A two-dimensional donor with Rashba coupling, in a Zeeman field

In effective atomic units, H = ½p² + (σ_xp_y − σ_yp_x) − 0.1σ_z − 1/r, with Pauli matrices σ. Enclose E, the lowest level with J_z = L_z + σ_z/2 = 3/2, in the 2D continuum.

Bounds, including intermediate ones, are rounded outwards (lower ones down, upper ones up), and each ε up to which W ≥ 0 is proved is rounded down. Gaps and percentages come from the printed numbers.

Without the attraction, H₀ has the lowest band ½p² − √(p_y² + p_x² + 0.1²). At its minimum the spin makes an angle with the field whose cosine is 0.1, and the energy is E₀ = −1²/2 − 0.1²/2 = −0.505.

Absorbing the coupling into a matrix gauge field costs at most (1 + 1)/2, so the diamagnetic inequality gives E ≥ −2 − 1 − 0.1 = −3.1. Giving 0.2p² to the attraction puts its lowest level in this sector, n = 3/2, at −(2/9)/0.4. Then the band of H₀ − 0.2p² starts at −1²/1.2 − 0.6·0.1²/2 ≥ −0.8364. Together, E ≥ −1.3920. From above, the trial function r e^(−λr) with n, m, spin = 3/2, 1, ↑ has ⟨H⟩ = 0.5λ² − (2/3)λ − 0.1, and λ = 0.67 gives E ≤ −0.3222.

To prove E ≥ ε, show that H − ε has no negative eigenvalue. For a share t of the kinetic energy, write H − ε = [t(p² + λ²)/2 − 1/r] + W. The bracket is diagonal in the Sturmians, which are Coulomb functions with the common exponent λ and ⟨1/r⟩ = 1. Its entries are tλn − 1, with n = radial nodes + |m| + ½, so only the first few are negative. If W ≥ 0, then W ≥ WP(PWP)⁻¹PW for any projector P (Aronszajn), and with P on a few Sturmians that leaves a finite matrix. For one function φ, with w = ⟨s, Wφ⟩ on each Sturmian s, the determinant changes sign, so that one negative eigenvalue is lifted, if ⟨φ, Wφ⟩ + Σw²/(tλn − 1) < 0. Sturmians left out of a table have w = 0.

Take t = 0.36, λ = 1.5 and ε = −1.19. Then the band of H₀ − 0.18p² starts at −1²/1.28 − 0.64·0.1²/2 = −0.78445. That is at least ε + tλ²/2 = −0.785, so W ≥ 0. For the single Sturmian φ with n, m, spin = 3/2, 1, ↑,
  Wφ = [1.44/r + 0.065 + (σ_xp_y − σ_yp_x) − 0.1σ_z]φ.
The table has each operator's element between s and φ at λ = 1. By scaling, w is their sum with the weights 0.065/1.5 ≈ 0.043333, 1 and −0.1/1.5 ≈ −0.066667, plus 1.44 for s = φ.
s (n, m, spin) | overlap | σ_xp_y − σ_yp_x | σ_z | w | tλn − 1 | w²/(tλn − 1)
3/2, 1, ↑ | 3/2 | 0 | 3/2 | 1.405 | −0.19 | −10.39
5/2, 1, ↑ | −√3/2 | 0 | −√3/2 | 0.02021 | 0.35 | 0.0012
5/2, 2, ↓ | 0 | √3 | 0 | 1.732 | 0.35 | 8.571
The last column and ⟨φ, Wφ⟩ = 1.405 add up to −0.41 < 0. That lifts the bracket's only negative entry, so E ≥ −1.19.

A mixture φ = Σ c·s does better, at t = 0.26, λ = 1.8 and ε = −1.111. Then the band of H₀ − 0.13p² starts at −1²/1.48 − 0.74·0.1²/2 ≥ −0.67938. That covers ε + tλ²/2 = −0.6898. With ⟨X⟩ for ⟨s, Xφ⟩ at λ = 1.8,
  w = ⟨s, Wφ⟩ = 1.332·n·c − 0.509⟨1⟩ + ⟨σ_xp_y − σ_yp_x⟩ − 0.1⟨σ_z⟩.
s (n, m, spin) | c | ⟨1⟩ | ⟨σ_xp_y − σ_yp_x⟩ | ⟨σ_z⟩ | w | tλn − 1 | w²/(tλn − 1)
3/2, 1, ↑ | 15 | 13.9434 | −15.5885 | 13.9434 | 5.8900 | −0.298 | −116.42
5/2, 1, ↑ | −3 | −10.59787 | 4.472136 | −10.59787 | 0.93624 | 0.17 | 5.1561
5/2, 2, ↓ | −9 | −13.742 | 26.688 | 13.742 | 2.3385 | 0.17 | 32.168
7/2, 1, ↑ | −1 | 0.41258 | 6.3640 | 0.41258 | 1.4507 | 0.638 | 3.2986
7/2, 2, ↓ | 2 | 9.4791 | −6.7082 | −9.4791 | −1.2612 | 0.638 | 2.4931
9/2, 1, ↑ | 0 | 1.0758 | −2.4495 | 1.0758 | −3.1047 | 1.106 | 8.7153
9/2, 2, ↓ | 0 | −1.9245 | −2.7386 | 1.9245 | −1.9515 | 1.106 | 3.4434
Here Σ cw = 60.52 and the last column sums to −61.15. Their total is negative, so E ≥ −1.111.

Now P takes all Sturmians with n ≤ N. The upper bound is Rayleigh–Ritz's in the same shells, with its own λ, and both are checked in interval arithmetic.
N | functions | λ | t | lower | upper | gap/binding | seconds, given λ
3/2 | 1 | 1.5 | 0.36 | −1.190 | −0.32 | 1.5 | 0.009
5/2 | 3 | 1.5 | 0.33 | −1.124 | −1.052 | 0.12 | 0.008
7/2 | 5 | 1.5 | 0.32 | −1.1047 | −1.083 | 0.037 | 0.008
11/2 | 9 | 1.5 | 0.319 | −1.09799 | −1.09704 | 0.0016 | 0.01
15/2 | 13 | 1.5 | 0.319 | −1.0977143 | −1.097680 | 5.8e-5 | 0.01
21/2 | 19 | 1.5 | 0.319 | −1.09770442 | −1.09770425 | 2.9e-7 | 0.01
The binding energy obeys 0.59270425 ≤ E₀ − E ≤ 0.59270442, and relative gaps use its lower end. The earlier lower bounds fall short of the best upper one by 338% (diamagnetic inequality), 50% (shared kinetic energy), 16% (one-function projection) and 2.2% (mixture).

Perturbation theory from −2/9 adds −0.1 at first order, and −2 (|m| = 2) at second order. Its total, −2.32, is below the best lower bound by 206% of the binding energy.

At N = 15/2 and λ = 1.5, a small t leaves more Sturmians with tλn < 1, and a large t makes W ≥ 0 fail sooner:
t | 1/(tλ) | W ≥ 0 is proved up to ε = | lower
0.03 | 22.2 | −0.5541 | none found
0.08 | 8.33 | −0.6381 | none found
0.2 | 3.33 | −0.8540 | −1.097771
0.319 | 2.09 | −1.0965 | −1.0977143
0.63 | 1.06 | −2.0620 | −2.063

The best Ritz function's moments (uncertified), with the first trial's in brackets, are ⟨1/r⟩ ≈ 0.793 (0.447), ⟨r⟩ ≈ 1.57 (2.99), ⟨σ_xp_y − σ_yp_x⟩ ≈ −1.36 (0) and ⟨σ_z⟩ ≈ 0.204 (1.00). The weights of abs(m) = 1 and 2 are 0.6018 and 0.3982.

Other levels, bounded the same way:
sector | level | lower | upper | level − E ≥ | ≤
J_z = 1/2 | 1 | −2.94557 | −2.94555 | −1.84787 | −1.84784
J_z = −1/2 | 1 | −2.82306 | −2.82304 | −1.72536 | −1.72533
J_z = −3/2 | 1 | −1.07229 | −1.07228 | 0.02541 | 0.02543

Varying the Zeeman field:
Zeeman field | E₀ | binding at least | at most
0 | −0.5 | 0.58113 | 0.58114
0.05 | −0.50125 | 0.58721 | 0.58722
0.1 | −0.505 | 0.59270 | 0.59271
0.2 | −0.52 | 0.60177 | 0.60178
0.4 | −0.58 | 0.61118 | 0.61119